Frustrating spins 1/2 on a 13-site fragment of the kagome lattice

All 13 sites have spin s = 1/2. H = Σ J Sᵢ·Sⱼ over 17 bonds:
J = 2 on 3–6, 5–9, 5–10, 11–13, 12–13
J = −1 on 1–2, 2–4, 4–7, 6–7, 7–8, 8–9, 8–11, 9–10, 11–12
J = x on 1–4, 4–8, 9–11
As x rises from 0, bound the first point x* at which the ground state's total spin changes.

Bounds are rounded outwards (lower ones down, upper ones up), and the intercepts and slopes of the states' lines are rounded up. Percentages come from the printed bounds.

Write H = A + xB. For x ≤ 0, Lieb–Mattis applies to the sublattices {1,2,4,6…12} and {3,5,13}, of spins 10×1/2 = 5 and 3×1/2 = 3/2, so S = 7/2. Let E be the lowest energy with S = 7/2, and F that of the other 6 sectors. Certified diagonalization (0.1 s) gives, at x = 0:
S | multiplets | energy ≥ | slope ⟨B⟩ ≤
1/2 | 429 | −7.079 | 0.046
3/2 | 572 | −7.209 | 0.258
5/2 | 429 | −7.326 | 0.454
7/2 | 208 | −7.432 | 0.638
9/2 | 65 | −5.620 | 0.638
11/2 | 12 | −2.693 | 0.749
13/2 | 1 | 0.249 | 0.751

Split B into solvable pieces, with S(…) summing spins:
  S₄·S(1,8) ≥ −(1/2)×(1 + 1) = −1
  S₉·S₁₁ ≥ −(1/2)×(1/2 + 1) = −0.75
So B ≥ −1 − 0.75 = −1.75. By Weyl, F ≥ −7.326 − 1.75x while E's state at x = 0 gives E ≤ −7.431 + 0.638x, so x* ≥ 0.105/2.388 ≥ 0.0439.

E and F are concave, so they lie above their chords and below their states' lines ⟨A⟩ + x⟨B⟩. The spin holds while one of E's lines is under F's chords, and has changed once one of F's lines is under E's chords. A coarse scan first finds the spin changed at x = 0.5, so start there.
x = 0.5: E ≥ −7.12 with line −7.423 + 0.61x, and F ≥ −7.125 (S = 5/2) with line −6.973 − 0.301x.
  −7.423 + 0.61x minus F's chord is −0.097 at 0 and 0.007 at 0.5, so x* ≥ 0.5×0.097/0.104 ≥ 0.466.
  −6.973 − 0.301x minus E's chord is 0.459 at 0 and −0.0035 at 0.5, so x* ≤ 0.5×0.459/0.4625 ≤ 0.497.
x = 0.48: E ≥ −7.1315 with line −7.4245 + 0.6107x, and F ≥ −7.1284 (S = 5/2) with line −7.2962 + 0.3498x.
  [0, 0.48] is safe: at worst, at 0.48, −7.131 < −7.129.
  −7.4245 + 0.6107x minus F's chord is −0.002964 at 0.48 and 0.00585 at 0.5, so x* ≥ 0.48 + 0.02×0.002964/0.008814 ≥ 0.4867.
  −7.2962 + 0.3498x minus E's chord is 0.003204 at 0.48 and −0.0013 at 0.5, so x* ≤ 0.48 + 0.02×0.003204/0.004504 ≤ 0.4943.
x = 0.49: E ≥ −7.1254 with line −7.4242 + 0.6101x, and F ≥ −7.1251 (S = 5/2) with line −7.2699 + 0.2958x.
  [0.48, 0.49] is safe: at worst, at 0.49, −7.1252 < −7.1251.
  −7.4245 + 0.6107x minus F's chord is −0.000157 at 0.49 and 0.00585 at 0.5, so x* ≥ 0.49 + 0.01×0.000157/0.006007 ≥ 0.4902.
  −7.2699 + 0.2958x minus E's chord is 0.000442 at 0.49 and −0.002 at 0.5, so x* ≤ 0.49 + 0.01×0.000442/0.002442 ≤ 0.4919.
x = 0.493: E ≥ −7.1236 with line −7.4241 + 0.6099x, and F ≥ −7.1243 (S = 5/2) with line −7.2378 + 0.2305x.
  −7.4245 + 0.6107x minus F's chord is −0.000157 at 0.49 and 0.0008751 at 0.493, so x* ≥ 0.49 + 0.003×0.000157/0.0010321 ≥ 0.4904.
  −7.2699 + 0.2958x minus E's chord is 0.000442 at 0.49 and −0.0004706 at 0.493, so x* ≤ 0.49 + 0.003×0.000442/0.0009126 ≤ 0.4915.

So 0.4904 ≤ x* ≤ 0.4915. The width is 0.22% of the lower end, and Weyl's bound reached 9.0% of that end. To first order in x, S = 5/2 would cross at (−7.326 + 7.432)/(0.638 − 0.454) ≈ 0.576. Classical spins start to cant near 0.500. Further diagonalization finds a ground state with S = 5/2 at x = 0.493 and 0.5; S = 3/2 at x = 1, 1.5, 2, 3, 5 and 10.